Two spinless fermions in a harmonic trap with a dimple, in one dimension

Two spinless fermions (ħ = m = 1) move in the continuum on the whole line, in the potential v(x) = 0.25x² − exp(−(x − 0.25)²/0.25). They have the softened dipolar repulsion w(r) = 1/(r² + 0.5625)^(3/2). E is the lowest level, and E′ the second level.

Bounds, including those on v, orbital energies and Onsager's cost, are rounded outwards (lower ones down, upper ones up). Gaps come from the printed numbers.

Cutting the line at ±6 with Neumann conditions can only lower E, and v ≥ 8.999 outside. With one or two particles out there, their repulsion dropped and the rest bounded as below, the energy is at least −0.079 + 8.999 = 8.920 or 2 × 8.999 = 17.998. So a lower bound for |x| < 6 holds on the whole line, up to 8.920.

Inside the cuts, orbitals 1 to 5 have energies of at least −0.079, 0.982, 1.652, 2.397, 3.103. Dropping w gives E ≥ −0.079 + 0.982 = 0.903.

Onsager: w is positive definite, so the two particles with countercharges 0.5 and 0.6 at −1 and 0.75 have energy ≥ 0, self-terms included. In place of their repulsion, v gains 0.5w(|x + 1|) + 0.6w(|x − 0.75|), at a cost of ½(2 + 0.5² + 0.6²)w(0) + 0.3w(1.75) ≤ 3.137. The new levels inside the cuts give E ≥ 0.910 + 1.713 − 3.137 = −0.514, worse than dropping w.

A preliminary trial state gives E ≤ 1.18. Bazley's inequality w ≥ P[P(w + c)⁻¹P]⁻¹P − c holds for any projection P and shift c > 0. If P keeps the orbital products with energy under the cutoff 1.18 + c, all others stay at or above 1.18, and a finite matrix gives the bound. For the orbitals (1,2) alone, ⟨w⟩ ≈ 0.613 − 0.298 ≈ 0.315 would become 1/0.8008 − 1 ≈ 0.249 at c = 1. The cutoff 2.18 keeps (1,2) and (1,3), where 1/(w + 1) ≈ [[0.801, −0.015], [−0.015, 0.827]]. From unrounded entries and orbital energies, H becomes [[1.1525, 0.0233], [0.0233, 1.7833]], which gives 1.151. The best trial state's main configurations in the first eight orbitals have these uncertified weights.
orbitals | energy | in that matrix's lowest state | in the best trial state
(1,2) | −0.079 + 0.982 = 0.903 | 0.9986 | 0.9800
(2,3) | 0.982 + 1.652 = 2.634 | left out | 0.0082
(1,4) | −0.079 + 2.397 = 2.318 | left out | 0.0073
(1,3) | −0.079 + 1.652 = 1.573 | 0.0014 | 0.0018
(3,4) | 1.652 + 2.397 = 4.049 | left out | 0.0010
(2,5) | 0.982 + 3.103 = 4.085 | left out | 0.0005
(4,5) | 2.397 + 3.103 = 5.500 | left out | 0.0002
all others | – | under 0.0005 | 0.0010

Rayleigh–Ritz with walls at ±6 gives upper bounds, and gaps are relative to w's effect, 0.275.
c | cutoff | Neumann states | lower | upper | gap | time
1 | 2.18 | 2 | 1.151 | 1.217 | 24% | 30 ms
3 | 4.18 | 9 | 1.1733 | 1.1828 | 3.5% | 30 ms
7 | 8.18 | 31 | 1.1771 | 1.1794 | 0.84% | 40 ms
15 | 16.18 | 118 | 1.17768 | 1.17789 | 0.076% | 50 ms
30 | 31.18 | 292 | 1.177736 | 1.177751 | 0.0055% | 0.12 s
So 1.177736 ≤ E ≤ 1.177751. The trial state has ⟨w⟩ ≈ 0.238 and largest natural occupations 0.998, 0.998, 0.002, 0.002.

The same method encloses the other states.
state | bound without w (inside the cuts) | main orbitals and weight | lower | upper | minus E
second level | 1.573 | (1,3), 98% | 1.805407 | 1.805418 | [0.627656, 0.627682]
third level | 2.318 | (1,4), 97% | 2.542251 | 2.542269 | [1.364500, 1.364533]

Other repulsions give:
w | E | E′ − E
0.1/(r² + 0.5625)^(3/2) | [0.93442, 0.93444] | [0.66551, 0.66554]
0.25/(r² + 0.5625)^(3/2) | [0.97937, 0.97939] | [0.65817, 0.65820]
0.5/(r² + 0.5625)^(3/2) | [1.05014, 1.05016] | [0.64690, 0.64694]
1.5/(r² + 0.5625)^(3/2) | [1.28941, 1.28944] | [0.61218, 0.61223]